Five protons and five neutrons in the 0h11/2 shell with a delta force: bounds on the lowest I = 2, T = 0 level

Five protons and five neutrons occupy one j = 11/2 orbit, a finite basis of 24 states. In MeV,
H = −2 n₀ − 0.51 n₁ − 0.49 n₂ − 0.21 n₃ − 0.26 n₄ − 0.16 n₅ − 0.16 n₆ − 0.15 n₇ − 0.11 n₈ − 0.18 n₉ − 0.06 n₁₀ − 0.33 n₁₁,
where n_J counts the pairs of angular momentum J = 0, …, 11 (isospin 1 for even J, 0 for odd). The pair energies are those of an attractive contact force whose spin-triplet strength is 0.5 times its singlet strength, scaled and rounded. Bound E, the lowest of the 182 levels with total spin I = 2 and isospin T = 0.

Bounds are rounded outwards (lower ones down, upper ones up), and the certificate's collected terms down. Gaps and percentages come from the printed numbers.

⟨H⟩ depends only on the mean n_J ≥ 0, so minimizing it under any conditions that every state obeys bounds E from below. There are 10·9/2 = 45 pairs, so E ≥ 45·(−2) = −90. Written as a sum over pairs, T² fixes Y = n₀ + n₂ + n₄ + n₆ + n₈ + n₁₀ at T(T + 1)/2 + 3·10·8/8 = 30. Likewise I² fixes X = 2 n₁ + 6 n₂ + 12 n₃ + 20 n₄ + 30 n₅ + 42 n₆ + 56 n₇ + 72 n₈ + 90 n₉ + 110 n₁₀ + 132 n₁₁ at I(I + 1) + 10·8·j(j + 1) = 6 + 2860 = 2866. These sum rules give −49.33, at n₀ ≈ 21.95, n₁₀ = 443/55 and n₁₁ = 15.

The square of the rank-k multipole operator (k = 2, …, 11) can't be negative. Recoupled into pairs, it is G_k = 10 + 2 Σ R_k(J) n_J ≥ 0, with R_k(J) = −12(−1)^J{11/2 11/2 J; 11/2 11/2 k} (a 6j symbol). The isovector one (k ≥ 1) is G′_k = 30 + 2 (Σ_(J even) − 3 Σ_(J odd)) R_k(J) n_J ≥ 0. The SO(5) quasi-spin Casimir gives n₀ = [(10 − v)(20 − v)/4 + t(t + 1)]/12 at seniority v and reduced isospin t. State counting allows (v, t) = (4, 1), (6, 2), (6, 0), (8, 1) and (10, 0), with n₀ = 13/6, 5/3, 7/6, 2/3 and 0, so n₀ ≤ 13/6.

Of these 22 inequalities the minimum violates twelve. Each step imposes the violated one that raises the bound most. Only the closest runners-up are named, and bounds come from the unrounded minima.
1. Imposing n₀ ≤ 13/6 gives E ≥ −19.95, at n₀ = 13/6, n₂ ≈ 20.92, n₁₀ ≈ 6.91 and n₁₁ = 15. In its place, G₅ (which was −37) would give −30.86, G₉ (which was −34) would give −31.66 and G₁₁ (which was −34) would give −31.68.
2. G₁₁ = 10 − (1352078 n₀ − 1144066 n₁ + 817190 n₂ − 490314 n₃ + 245157 n₄ − 100947 n₅ + 33649 n₆ − 8855 n₇ + 1771 n₈ − 253 n₉ + 23 n₁₀ − n₁₁)/676039 is −19.6 there. Imposing G₁₁ ≥ 0 gives E ≥ −17.76, at n₀ = 13/6, n₁ ≈ 6.13, n₂ ≈ 13.26, n₁₀ ≈ 14.57 and n₁₁ ≈ 8.87. In its place, G′₁ (which was −81) would give −17.95, G′₃ (which was −35) would give −18.26 and G₃ (which was −12) would give −18.84.
3. G′₁₁ = 30 − (1352078 n₀ + 3432198 n₁ + 817190 n₂ + 1470942 n₃ + 245157 n₄ + 302841 n₅ + 33649 n₆ + 26565 n₇ + 1771 n₈ + 759 n₉ + 23 n₁₀ + 3 n₁₁)/676039 is −21.5 there. Imposing G′₁₁ ≥ 0 gives E ≥ −16.42, at n₀ = 13/6, n₁ ≈ 2.95, n₂ ≈ 8.56, n₆ ≈ 5.62, n₈ ≈ 13.65 and n₁₁ ≈ 12.05. In its place, G₃ (which was −25) would give −16.75.
4. G′₁ = 30 − (286 n₀ − 834 n₁ + 262 n₂ − 714 n₃ + 206 n₄ − 498 n₅ + 118 n₆ − 186 n₇ − 2 n₈ + 222 n₉ − 154 n₁₀ + 726 n₁₁)/143 is −38.4 there. Imposing G′₁ ≥ 0 gives E ≥ −15.27, at n₀ = 13/6, n₁ ≈ 2.62, n₂ ≈ 8.79, n₅ ≈ 3.79, n₈ ≈ 14.05, n₁₀ ≈ 4.99 and n₁₁ ≈ 8.59. In its place, G′₂ (which was −29) would give −15.93.
5. G′₂ = 30 + (10010 n₀ − 27510 n₁ + 7562 n₂ − 15990 n₃ + 2690 n₄ + 210 n₅ − 2590 n₆ + 13314 n₇ − 5110 n₈ + 12090 n₉ − 550 n₁₀ − 18150 n₁₁)/5005 is −12.7 there. Imposing G′₂ ≥ 0 gives E ≥ −15.23, at n₀ = 13/6, n₁ ≈ 2.62, n₂ ≈ 6.83, n₄ ≈ 6.29, n₅ ≈ 3.79, n₆ ≈ 2.53, n₁₀ ≈ 12.18 and n₁₁ ≈ 8.59. In its place, G₃ (which was −4.4) would give −15.24.
6. G₃ = 10 − (6006 n₀ + 4998 n₁ + 3198 n₂ + 1006 n₃ − 1058 n₄ − 2450 n₅ − 2730 n₆ − 1722 n₇ + 294 n₈ + 2358 n₉ + 2574 n₁₀ − 2178 n₁₁)/3003 is −2.6 there. Imposing G₃ ≥ 0 gives E ≥ −15.15, at n₀ = 13/6, n₁ ≈ 2.58, n₂ ≈ 8.34, n₅ ≈ 3.03, n₆ ≈ 8.55, n₇ ≈ 1.08, n₁₀ ≈ 10.95 and n₁₁ ≈ 8.30. In its place, G₅ (which was −0.75) would give −15.23.
7. G₅ = 10 − (14586 n₀ + 8466 n₁ − 102 n₂ − 5950 n₃ − 5695 n₄ − 307 n₅ + 4953 n₆ + 4269 n₇ − 2445 n₈ − 5625 n₉ + 4851 n₁₀ − 1089 n₁₁)/7293 is −9.57 there. Imposing G₅ ≥ 0 gives E ≥ −14.92, at n₀ = 13/6, n₁ ≈ 2.42, n₂ ≈ 5.79, n₄ ≈ 7.13, n₅ ≈ 4.05, n₆ ≈ 3.00, n₁₀ ≈ 11.91 and n₁₁ ≈ 8.53.
8. G′₃ = 30 − (6006 n₀ − 14994 n₁ + 3198 n₂ − 3018 n₃ − 1058 n₄ + 7350 n₅ − 2730 n₆ + 5166 n₇ + 294 n₈ − 7074 n₉ + 2574 n₁₀ + 6534 n₁₁)/3003 is −1.9 there. Imposing G′₃ ≥ 0 gives E ≥ −14.90, at n₀ = 13/6, n₁ ≈ 2.574, n₂ ≈ 5.460, n₄ ≈ 7.576, n₅ ≈ 3.587, n₆ ≈ 2.923, n₇ ≈ 0.3520, n₁₀ ≈ 11.875 and n₁₁ ≈ 8.487.
Now all 22 hold, and G₁₁ and G′₁₁ are no longer tight. For a certificate, subtract the conditions with rounded multipliers, collect terms, and give all 45 pairs the lowest coefficient:
H ≥ H − 1.329 (13/6 − n₀) − 0.04632 G′₁ − 0.02492 G′₂ − 0.1109 G₃ − 0.02675 G₅ − 0.01005 G′₃ − 0.1508 (Y − 30) − 0.00316 (X − 2866)
≥ 6.8858 − 0.4836 n₀ − 0.4841 n₁ − 0.4842 n₂ − 0.3944 n₃ − 0.4842 n₄ − 0.4842 n₅ − 0.4842 n₆ − 0.4842 n₇ − 0.4607 n₈ − 0.4100 n₉ − 0.4841 n₁₀ − 0.4842 n₁₁
≥ 6.8858 − 45·0.4842 ≥ −14.91. The unrounded certificate, which isn't printed, proves the stronger −14.90.
Leaving out one group at a time, the linear program falls to −17.30 without seniority, to −16.63 without the G′_k and to −15.89 without the odd-rank G_k, and can spare the even-rank G_k.

Trial states in this sector bound E from above. One of greatest G₂, with n_J ≈ 1.27, 1.43, 4.18, 1.73, 5.88, 2.03, 4.66, 1.95, 4.04, 2.20, 9.98, 5.66, gives E ≤ −11.87. The best I = 2, T = 0 vector in 27,482 determinants (24 s), with n_J ≈ 2.07, 1.56, 3.08, 1.60, 4.66, 2.07, 5.05, 2.24, 5.68, 2.68, 9.47, 4.85, gives E ≤ −12.73. The best vector's excess of 2.18 MeV over −14.91 comes from the certificate's terms (multiplier times value in the unrounded state), led by 0.04632·18.0 for G′₁ (38%), 0.02492·13.1 for G′₂ (15%), 0.0742·2.68 for n₉ (9%), 0.01005·16.4 for G′₃ (8%) and 0.1109·1.40 for G₃ (7%).

For O of the form a†a†a† (T1) or a†a†a (T2), the three-body terms of O†O + OO† ≥ 0 cancel, which leaves 61 matrix conditions on the n_J, of size ≤ 12. Step 8 violates 37, above all T2 at rank 7/2 and isospin 1/2. That one implies −22 n₀ + 9 n₁ + 7 n₂ + 25 n₃ + 21 n₄ − 5 n₅ + 7 n₆ − 10 n₇ + 20 n₈ + 92 n₉ − 23 n₁₀ − 21 n₁₁ ≥ 0, where step 8 has −280, and this cut alone gives −14.59. With all 61, a minimum (uncertified) has n_J ≈ 2.17, 1.69, 4.66, 1.27, 5.11, 1.87, 4.66, 1.45, 4.07, 2.06, 9.34, 6.66.
conditions | E ≥ | gap | time
sum rules | −49.33 | 961% | <1 ms
linear program | −14.90 | 57% | 3 ms
+ T1 | −14.62 | 50% | 30 ms
+ T2 | −13.92 | 31% | 80 ms
Gaps to the upper bound are shares of the 3.81 MeV of binding below −8.92, the mean energy of all T = 0 states. So −13.92 ≤ E ≤ −12.73 MeV, with the lower bound from the T2 row, whose own certificate isn't printed.

Nearby spins have these numbers of levels, two lower bounds and upper bound.
I | levels | linear program | + T1, T2 | E ≤
0 | 24 | −14.26 | −13.24 | −11.48
1 | 140 | −15.99 | −15.03 | −13.78
2 | 182 | −14.90 | −13.92 | −12.73
3 | 288 | −15.95 | −14.99 | −13.73
4 | 316 | −14.86 | −13.87 | −12.67
5 | 403 | −15.89 | −14.93 | −13.74
6 | 412 | −14.79 | −13.81 | −12.75
7 | 473 | −15.80 | −14.85 | −13.74
The lowest T = 0 level lies at or below −13.78. Run on all 35 possible spins, listed or not, the linear program leaves I ≤ 18 for it, the least bound among the rest being −13.67 at I = 19. Adding T1 and T2 leaves I = 1, 2, 3, 4, 5, 6, 7, 9 or 11, the least bound among the rest being −13.71 at I = 8.